Density-matrix conditions for a C₁₂H₈ hydrocarbon with one square and two pentagons in the Hubbard model

The molecule is C₁₂H₈, with the SMILES C=C1C=C2C(=C1)C1=CC(=C)C=C21. Its 12 carbons, numbered in that order, have one π orbital each, and the 14 bonds are 1–2–3–4–5–6, 7–8–9–10, 11–12, 2–6, 4–12, 5–7, 7–12 and 9–11. The Hamiltonian is H = −t Σ hᵢⱼ + U Σ nᵢ↑nᵢ↓, where hᵢⱼ = Σσ (c†ᵢσ cⱼσ + h.c.) hops along a bond. Here t = 1 and U = 3, so energies are in units of t.

We bound E₀, the lowest energy of this finite lattice model with 12 π electrons and any spin, by minimizing ⟨H⟩ under conditions that every two-electron density matrix obeys. The dual solutions are verified in interval arithmetic.

Bounds are rounded outwards (lower ones down, upper ones up, after a tiny safety margin that can shift even round values). Gaps, gains and their percentages come from the printed numbers.

The Hückel levels are −2.593, −1.932, −1.386, −1, −0.518, −0.414, 0.152, 0.518, 1, 1.826, 1.932 and 2.414, so 12 free electrons close a shell below a gap of 0.566. The best determinant found, with Sᶻ = 1, gives E₀ ≤ −7.308 and a Lanczos vector of spin 0 over 853,776 determinants gives E₀ ≤ −8.683, a correlation energy of 1.375.

Averaged over spin rotations and the four permutations of the atoms that preserve H, the one- and two-electron density matrices have 1446 distinct entries, which fix ⟨H⟩ and are tied by ⟨Σnᵢ⟩ = 12 and ⟨c†c(Σnᵢ − 12)⟩ = 0. Condition D asks for ⟨A†A⟩ ≥ 0 for every combination A of products cc, which gives blocks of 78 singlet and 66 triplet pairs. Alone, it lets all 66 electron pairs take the ground state of two electrons with the one-body terms divided by 11. That energy is at least −0.4310 for a singlet and −0.4114 for a triplet, so E₀ ≥ 66×(−0.4310) = −28.4460. This puts 10.56 electrons in one orbital.

Q does the same for c†c†, and G for c†c less a constant, with 144 charge and 144 spin operators. T1 and T2 ask for ⟨A†A + AA†⟩ ≥ 0 with A made of ccc or of c†cc, in which three-electron terms cancel. Here their terms lie on at most two atoms or on one of the 22 connected triples. Symmetry splits the blocks further.

conditions | largest block | seconds | E₀ ≥ | gap/correlation energy
DQ | 26 | 3.8 | −11.519 | 206%
DG | 40 | 14 | −9.285 | 44%
DQG | 40 | 15 | −9.195 | 37%
DQG + T1 | 47 | 19 | −9.103 | 31%
DQG + T2 terms within a bond | 40 | 14 | −9.195 | 37%
DQG + T2 terms on any two atoms | 112 | 22 | −9.090 | 30%
DQG + T1 + T2 | 145 | 38 | −8.964 | 20%

The optima found violate the missing conditions by these lowest eigenvalues, for A with a unit vector of coefficients over distinct products of spin orbitals.

optimum | Q (singlet, triplet) | G (charge, spin) | T1 (spin ½, 3/2) | T2 (spin ½, 3/2)
D | −4.6, −4.6 | −12, −53 | −4.1, −2.8 | −24, −23
DQ | imposed | −0.59, −0.58 | −0.094, −0.047 | −0.60, −0.53
DG | −0.11, −0.015 | imposed | −0.037, −0.011 | −0.048, −0.022
DQG | imposed | imposed | −0.013, −0.0092 | −0.026, −0.020
DQG + T1 | imposed | imposed | imposed | −0.017, −0.018

A most violated T2 operator at the DQG optimum has 1%, 88% and 11% of its weight on one, two and three atoms. Of the 0.231 that T1 and T2 gain together, T1 alone brings 40% and T2 within bonds 0%. Taking one block out of DQG lowers its unrounded bound by 0.327 for G's spin block, 0.125 for G's charge block, 0.083 for Q's singlets, 0.082 for D's singlets and 0.005 for D's triplets, and by under 0.001 for Q's triplets. Some of the uncertified optimal moments compare with the symmetry-averaged trial state's as follows.

moment | DQ | DQG | all five | trial state
⟨n₁⟩ | 0.962 | 0.973 | 0.972 | 0.955
⟨n₂⟩ | 0.985 | 0.993 | 0.994 | 0.982
⟨n₃⟩ | 1.019 | 1.015 | 1.016 | 1.028
⟨n₄⟩ | 1.008 | 1.002 | 1.001 | 1.004
⟨n₁↑n₁↓⟩ | 0.041 | 0.072 | 0.078 | 0.084
⟨n₂↑n₂↓⟩ | 0.063 | 0.133 | 0.145 | 0.142
⟨n₃↑n₃↓⟩ | 0.073 | 0.117 | 0.129 | 0.147
⟨n₄↑n₄↓⟩ | 0.071 | 0.128 | 0.140 | 0.150
⟨h₁₂⟩ | 1.441 | 1.212 | 1.236 | 1.373
⟨h₂₃⟩ | 0.727 | 0.838 | 0.823 | 0.722
⟨h₃₄⟩ | 1.374 | 1.157 | 1.205 | 1.339
⟨h₄₅⟩ | 0.581 | 0.682 | 0.674 | 0.580
⟨h₄,₁₂⟩ | 0.711 | 0.801 | 0.792 | 0.724
⟨S₁·S₂⟩ | −1.003 | −0.378 | −0.371 | −0.424
⟨S₂·S₃⟩ | −0.276 | −0.176 | −0.155 | −0.103
⟨S₃·S₄⟩ | −0.931 | −0.321 | −0.337 | −0.386
⟨S₄·S₅⟩ | −0.172 | −0.103 | −0.099 | −0.057
natural occupation 5 | 1.852 | 1.647 | 1.652 | 1.742
natural occupation 6 | 1.785 | 1.464 | 1.506 | 1.704
natural occupation 7 | 0.222 | 0.627 | 0.597 | 0.349
natural occupation 8 | 0.148 | 0.267 | 0.257 | 0.210

As U varies, the first three rungs give these lower bounds.

U | best determinant | trial spin | E₀ ≤ | DQ | DG | DQG | last gap/correlation energy
−4 | −29.691 | 0 | −31.417 | −264.001 | −32.139 | −32.043 | 36%
1 | −12.650 | 0 | −12.877 | −13.643 | −12.952 | −12.939 | 27%
2 | −9.675 | 0 | −10.545 | −12.413 | −10.853 | −10.799 | 29%
4 | −5.686 | 0 | −7.246 | −10.815 | −8.076 | −7.968 | 46%
8 | −2.947 | 0 | −4.150 | −8.916 | −5.203 | −5.093 | 78%
16 | −1.493 | 0 | −2.166 | −6.843 | −2.974 | −2.908 | 110%